Bottom of the lowest band, from local energies, in a base-centred orthorhombic lattice with space group Cmce

A particle in the infinite continuum has H = −∇² + V, where

V = 2.5 C₁ − 1.5 C₂
C₁ = cos x cos y cos z
C₂ = sin 2y sin z

The coordinates are the phases bᵢ·r of the conventional cell's reciprocal basis, so ∇² = ∂x² + 1.5∂y² + 2∂z², with energies in units of ħ²b₁²/2m. Reciprocal vectors G = (h, j, l) have integer entries with h + j even, and |G|² = h² + 1.5j² + 2l². Bound the least energy E₀, which is measured from V's mean.

Bounds and percentage ranges are rounded outwards (lower limits down, upper ones up). Percentages come from the printed numbers.

Term by term V ≥ −(2.5×1 + 1.5×1) = −4, and subdividing the cell proves V ≥ v = −2.55. To improve on E₀ ≥ −2.55, write H = (∇ + ∇S)†·(∇ + ∇S) + ε, with S real and periodic. Here ε = V + ∇²S − |∇S|² is the local energy of exp(−S). The first term is nonnegative and annihilates exp(−S), so min ε ≤ E₀ ≤ max ε (Barta).

Build S from C₁ and C₂. Each symmetrized wave C below has −∇²C = tC, so its coefficient in ∇Cᵢ·∇Cⱼ is that in CᵢCⱼ times (tᵢ + tⱼ − t)/2.

wave | t | size at most
C₁ | 4.5 | 1
C₂ | 8 | 1
C₃ = cos 2x | 4 | 1
C₄ = cos 2y | 6 | 1
C₅ = cos 2z | 8 | 1
C₆ = cos 2x cos 2y | 10 | 1
C₇ = cos x sin y sin 2z | 10.5 | 1
C₈ = cos 2x cos 2z | 12 | 1
C₉ = cos 2y cos 2z | 14 | 1
C₁₀ = cos 2x cos 2y cos 2z | 18 | 1
C₁₁ = cos x sin 3y sin 2z | 22.5 | 1
C₁₂ = cos 4y | 24 | 1
C₁₃ = cos 4y cos 2z | 32 | 1

C₁² = 1/8 + (1/8) C₃ + (1/8) C₄ + (1/8) C₅ + (1/8) C₆ + (1/8) C₈ + (1/8) C₉ + (1/8) C₁₀, so |∇C₁|² = 9/16 + (5/16) C₃ + (3/16) C₄ + (1/16) C₅ − (1/16) C₆ − (3/16) C₈ − (5/16) C₉ − (9/16) C₁₀
C₁C₂ = (1/4) C₇ + (1/4) C₁₁, so ∇C₁·∇C₂ = (1/4) C₇ − (5/4) C₁₁
C₂² = 1/4 − (1/4) C₅ − (1/4) C₁₂ + (1/4) C₁₃, so |∇C₂|² = 2 − C₅ + C₁₂ − 2 C₁₃

For S = s₁C₁ + s₂C₂, ε has mean −0.5625 s₁² − 2 s₂², and its terms include C₁ times 2.5 − 4.5 s₁ and C₂ times −1.5 − 8 s₂.

The coefficients 5/9 and −0.1875 would make ∇²S cancel V. Tuned for a term-by-term estimate, S = 0.55 C₁ − 0.19 C₂ gives
ε = −0.24235625 + 0.025 C₁ + 0.02 C₂ − 0.09453125 C₃ − 0.05671875 C₄ + 0.01719375 C₅ + 0.01890625 C₆ + 0.05225 C₇ + 0.05671875 C₈ + 0.09453125 C₉ + 0.17015625 C₁₀ − 0.26125 C₁₁ − 0.0361 C₁₂ + 0.0722 C₁₃.
The waves add up to at most 0.9756 in size, so E₀ ≥ −1.218.

Tuned for the true minimum, S = 0.46 C₁ − 0.16 C₂ gives
ε = −0.170225 + 0.43 C₁ − 0.22 C₂ − 0.066125 C₃ − 0.039675 C₄ + 0.012375 C₅ + 0.013225 C₆ + 0.0368 C₇ + 0.039675 C₈ + 0.066125 C₉ + 0.119025 C₁₀ − 0.184 C₁₁ − 0.0256 C₁₂ + 0.0512 C₁₃.
At (0, 0, π/2), ε ≈ −0.577, and subdivision proves −0.659 ≤ ε ≤ 0.44 everywhere.

Since min ε is concave in S, it can be maximized numerically, and then proved by subdivision. The listed waves join S in order of their terms' sizes in the last ε above. The shortfall is measured from the upper end of −0.24324 ≤ E₀ ≤ −0.24323, which Ritz's method and a Schur complement give in 576 fully symmetric functions (the ground state is positive, so it has that symmetry).

waves in S | rounded coefficients of C₁, C₂ | E₀ ≥ | relative shortfall | time
C₁ and C₂ | 0.45, −0.16 | −0.657 | 170% | 84 ms
+ C₁₀, C₁₁ | 0.51, −0.18 | −0.472 | 94% | 0.3 s
+ C₃, C₉, C₁₃ | 0.54, −0.18 | −0.365 | 50% | 0.7 s
+ C₄, C₅, C₆, C₇, C₈, C₁₂ | 0.54, −0.18 | −0.289 | 19% | 4.0 s
+ 13 more from the previous row's ε | 0.55, −0.18 | −0.2522 | 3.7% | 1.1 s

Add one wave to C₁ and C₂ and optimize again, for six of the eleven others. C₃ with a rounded coefficient of −0.042 gives E₀ ≥ −0.503 (removing 37% of the shortfall), C₄ with −0.0070 gives −0.617 (9.7%), C₉ with 0.0080 gives −0.558 (24%), C₁₀ with 0.0068 gives −0.558 (24%) and C₁₃ with 0.0028 gives −0.599 (14%). C₁₁ removes little or nothing.

Second-order perturbation theory gives −2.5²×(1/8)/4.5 − 1.5²×(1/4)/8 ≈ −0.243924, which is provably too low, by 0.28% to 0.29% of |E₀|.